Three-index conditions on a few orbitals: BrCC, (5e, 5o)

The model geometry is Cs, with these bond lengths in Å: C1–C2 1.27; C2–Br 1.77. Angle: Br–C2–C1 162°. H is the Coulomb Hamiltonian of 5 electrons in the 5 natural orbitals of a ²A′ CASSCF/cc-pVDZ solution, with 21 inner orbitals (16 a′, 5 a″) kept full. This finite model is defined by its integrals in double precision, and its lower bounds say nothing about the continuum.

Orbitals (Cs labels; main atomic weights):
1 (a″): π(C1–C2); C 2p 99%
2 (a′): in-plane π(C1–C2); C1 2p 46%, C2 2p 42%
3 (a′): on C1; C1 2p 59%, C1 2s 34%
4 (a′): in-plane π*(C1–C2); C1 2p 49%, C2 2p 42%
5 (a″): π*(C1–C2); C1 2p 51%, C2 2p 47%

The determinant Φ with occupations |22100⟩ and unpaired spins up lies at −2647.9159 hartree. E is H's lowest doublet eigenvalue, in millihartree (mEh) from there, and −E will be called the correlation energy. On which orbitals must T1 and T2′ be imposed to mend the DQG lower bound?

Energy bounds are rounded outwards (lower ones down, upper ones up). The gaps and percentages that follow come from the printed numbers.

⟨H⟩ is linear in the one- and two-electron density matrices (the moments), so its minimum under conditions that every state obeys is a lower bound, here certified in interval arithmetic. The minimizing moments are called the optimum. With annihilators a, occupations n = a†a and their total N, ⟨B†B⟩ ≥ 0 for any linear combination B of monomials aa (D), a†a† (Q) or a†a (G). For aaa (T1) or a†aa (T2), the three-electron terms cancel in ⟨B†B + BB†⟩ ≥ 0. T2′ is ⟨B†B + CC†⟩ ≥ 0, where C is of type a†aa and B adds single annihilators to it. With S_z = S = 1/2, the sum rules are ⟨X(N↑ − 3)⟩ = ⟨X(N↓ − 2)⟩ = ⟨XS₊⟩ = 0 for X = 1 or a†a.

Full CI (39 ²A′ functions) gives a state Ψ with the leading weights |22100⟩ 0.891, |20120⟩ 0.026, |11111⟩ 0.023, |02102⟩ 0.021, |12101⟩ 0.014, |20210⟩ 0.0070 and occupations 1.907, 1.889, 1.010, 0.098, 0.095. Ψ proves E ≤ −92.730 and is numerically exact, so a lower bound's gap to that is its own slack. DQG gives E ≥ −99.58 in 0.1 s, a gap of 6.85 mEh, or 7.4% of the correlation energy.

Restricted to k orbitals, T1 and T2′ are matrices with one row for each operator, or C(2k,3) + 2k C(2k,2) + 2k rows. The DQG optimum, with (uncertified) occupations 1.878, 1.864, 1.039, 0.113, 0.106, violates them by over 10⁻⁵ on 5 of the 10 pairs, 10 of the 10 triples and 5 of the 5 quadruples of orbitals. An eigenvalue is the least value of a condition's mean square over B with coefficients of norm 1. Each line below adds the conditions on one of the most violated sets to DQG, or on all sets of a size at once, as separate matrices.
orbitals | rows | lowest eigenvalue | E ≥ | DQG gap closed
{1,5} | 32 | −0.0040 | −99.51 | 1.0%
{3,4} | 32 | −0.0026 | −99.53 | 0.7%
{1,4,5} | 116 | −0.0083 | −99.08 | 7.3%
{2,3,4} | 116 | −0.0072 | −98.85 | 11%
{2,4,5} | 116 | −0.0069 | −99.36 | 3.2%
{1,2,4,5} | 288 | −0.015 | −97.05 | 37%
{1,2,3,5} | 288 | −0.012 | −98.03 | 23%
{1,3,4,5} | 288 | −0.012 | −98.29 | 19%
{2,3,4,5} | 288 | −0.011 | −98.00 | 23%
all pairs | 320 | – | −99.46 | 1.8%
all triples | 1160 | – | −98.25 | 19%
all quadruples | 1440 | – | −95.81 | 55%

Now grow the best of those quadruples, 1 [π(C1–C2)], 2 [in-plane π(C1–C2)], 4 [in-plane π*(C1–C2)] and 5 [π*(C1–C2)], by adding each time the orbital that exposes the lowest eigenvalue. The DQG optimum violates T1 on the set. For B = a₅↑a₁↓a₁↑ (braces are anticommutators), {B†, B} = n₁↑n₁↓n₅↑ + (1−n₁↑)(1−n₁↓)(1−n₅↑) = 1 − n₁↑ − n₁↓ − n₅↑ + n₁↑n₁↓ + n₁↑n₅↑ + n₁↓n₅↑ has the mean 0.002 in Ψ, but −0.004 in that optimum.
The DQG optimum violates T2′ on the set. Take B₁ = a†₂↑a₁↓a₁↑ and B₂ = a†₄↑a₅↑a₁↓.
rounded mean of | Ψ | DQG
{B₁†, B₁} = n₁↑n₁↓(1−n₂↑) + (1−n₁↑)(1−n₁↓)n₂↑ = n₂↑ + n₁↑n₁↓ − n₁↑n₂↑ − n₁↓n₂↑ | 0.057 | 0.059
{B₂†, B₂} = n₁↓(1−n₄↑)n₅↑ + (1−n₁↓)n₄↑(1−n₅↑) | 0.023 | 0.019
{B₁†, B₂} = −[n₁↓ + (1−n₁↓)]a†₁↑a†₄↑a₅↑a₂↑ = −a†₁↑a†₄↑a₅↑a₂↑ | −0.033 | −0.040
In the last column the cross term's size exceeds the Cauchy–Schwarz limit √(0.059×0.019) = 0.033. For B = B₁ + 2B₂, ⟨B†B + BB†⟩ = 0.059 + 4×0.019 − 4×0.040 = −0.025, against 0.017 in Ψ. With 288 rows on {1,2,4,5} (0.3 s), E ≥ −97.05: 37% of the DQG gap is closed.

Orbital 3 [on C1] comes last. The previous optimum violates T1 on the enlarged set. Take B₁ = a₄↑a₃↑a₂↓ and B₂ = a₄↑a₂↓a₂↑.
rounded mean of | Ψ | optimum
{B₁†, B₁} = n₂↓n₃↑n₄↑ + (1−n₂↓)(1−n₃↑)(1−n₄↑) = 1 − n₂↓ − n₃↑ − n₄↑ + n₂↓n₃↑ + n₂↓n₄↑ + n₃↑n₄↑ | 0.0111 | 0.0132
{B₂†, B₂} = n₂↑n₂↓n₄↑ + (1−n₂↑)(1−n₂↓)(1−n₄↑) | 0.0028 | 0.0011
{B₁†, B₂} = −[n₂↓n₄↑ − (1−n₂↓)(1−n₄↑)]a†₃↑a₂↑ = (1 − n₂↓ − n₄↑)a†₃↑a₂↑ | −0.0041 | −0.0073
In the last column the cross term's size exceeds the Cauchy–Schwarz limit √(0.0132×0.0011) = 0.0038. For B = B₁ + 2B₂, ⟨B†B + BB†⟩ = 0.0132 + 4×0.0011 − 4×0.0073 = −0.0116, against 0.0059 in Ψ.
The previous optimum violates T2′ on the enlarged set. Take B₁ = a†₃↑a₅↓a₄↓, B₂ = a†₁↑a₄↓a₃↓, B₃ = a†₅↑a₃↓a₂↓ and B₄ = a†₅↑a₄↓a₂↓, with {B₁†, B₃} = 0.
rounded mean of | Ψ | optimum
{B₁†, B₁} = (1−n₃↑)n₄↓n₅↓ + n₃↑(1−n₄↓)(1−n₅↓) = n₃↑ − n₃↑n₄↓ − n₃↑n₅↓ + n₄↓n₅↓ | 0.9077 | 0.9046
{B₂†, B₂} = (1−n₁↑)n₃↓n₄↓ + n₁↑(1−n₃↓)(1−n₄↓) | 0.9040 | 0.8871
{B₃†, B₃} = n₂↓n₃↓(1−n₅↑) + (1−n₂↓)(1−n₃↓)n₅↑ | 0.0122 | 0.0185
{B₄†, B₄} = n₂↓n₄↓(1−n₅↑) + (1−n₂↓)(1−n₄↓)n₅↑ | 0.0055 | 0.0086
{B₁†, B₂} = [n₄↓ + (1−n₄↓)]a†₁↑a†₅↓a₃↓a₃↑ = a†₁↑a†₅↓a₃↓a₃↑ | 0.0010 | 0.0027
{B₁†, B₄} = −[n₄↓ + (1−n₄↓)]a†₅↑a†₅↓a₃↑a₂↓ = −a†₅↑a†₅↓a₃↑a₂↓ | −0.0177 | −0.0496
{B₂†, B₃} = −[n₃↓ + (1−n₃↓)]a†₄↓a†₅↑a₂↓a₁↑ = −a†₄↓a†₅↑a₂↓a₁↑ | 0.0896 | 0.0925
{B₂†, B₄} = [n₄↓ + (1−n₄↓)]a†₃↓a†₅↑a₂↓a₁↑ = a†₃↓a†₅↑a₂↓a₁↑ | −0.0529 | −0.0630
{B₃†, B₄} = [n₂↓(1−n₅↑) − (1−n₂↓)n₅↑]a†₃↓a₄↓ = (n₂↓ − n₅↑)a†₃↓a₄↓ | −0.0060 | −0.0009
For B = B₁ + 2B₂ − 8B₃ + 14B₄, the last column gives ⟨B†B + BB†⟩ = 0.9046 + 4×0.8871 + 64×0.0185 + 196×0.0086 + 4×0.0027 − 28×0.0496 − 32×0.0925 − 56×0.0630 + 224×0.0009 = −0.3418, against 1.4053 in Ψ. With 580 rows on {1,2,3,4,5} (1.1 s), E ≥ −93.501: 89% of the DQG gap is closed, and 0.771 mEh (0.83% of the correlation energy) is left.

Leaving one orbital out loses part of the full gain, from DQG to T1 and T2′ on all orbitals:
orbital | occupation in Ψ | E ≥ | share of the full gain lost
1 [π(C1–C2)] | 1.907 | −98.00 | 74%
2 [in-plane π(C1–C2)] | 1.889 | −98.29 | 79%
3 [on C1] | 1.010 | −97.05 | 58%
4 [in-plane π*(C1–C2)] | 0.098 | −98.03 | 75%
5 [π*(C1–C2)] | 0.095 | −98.51 | 82%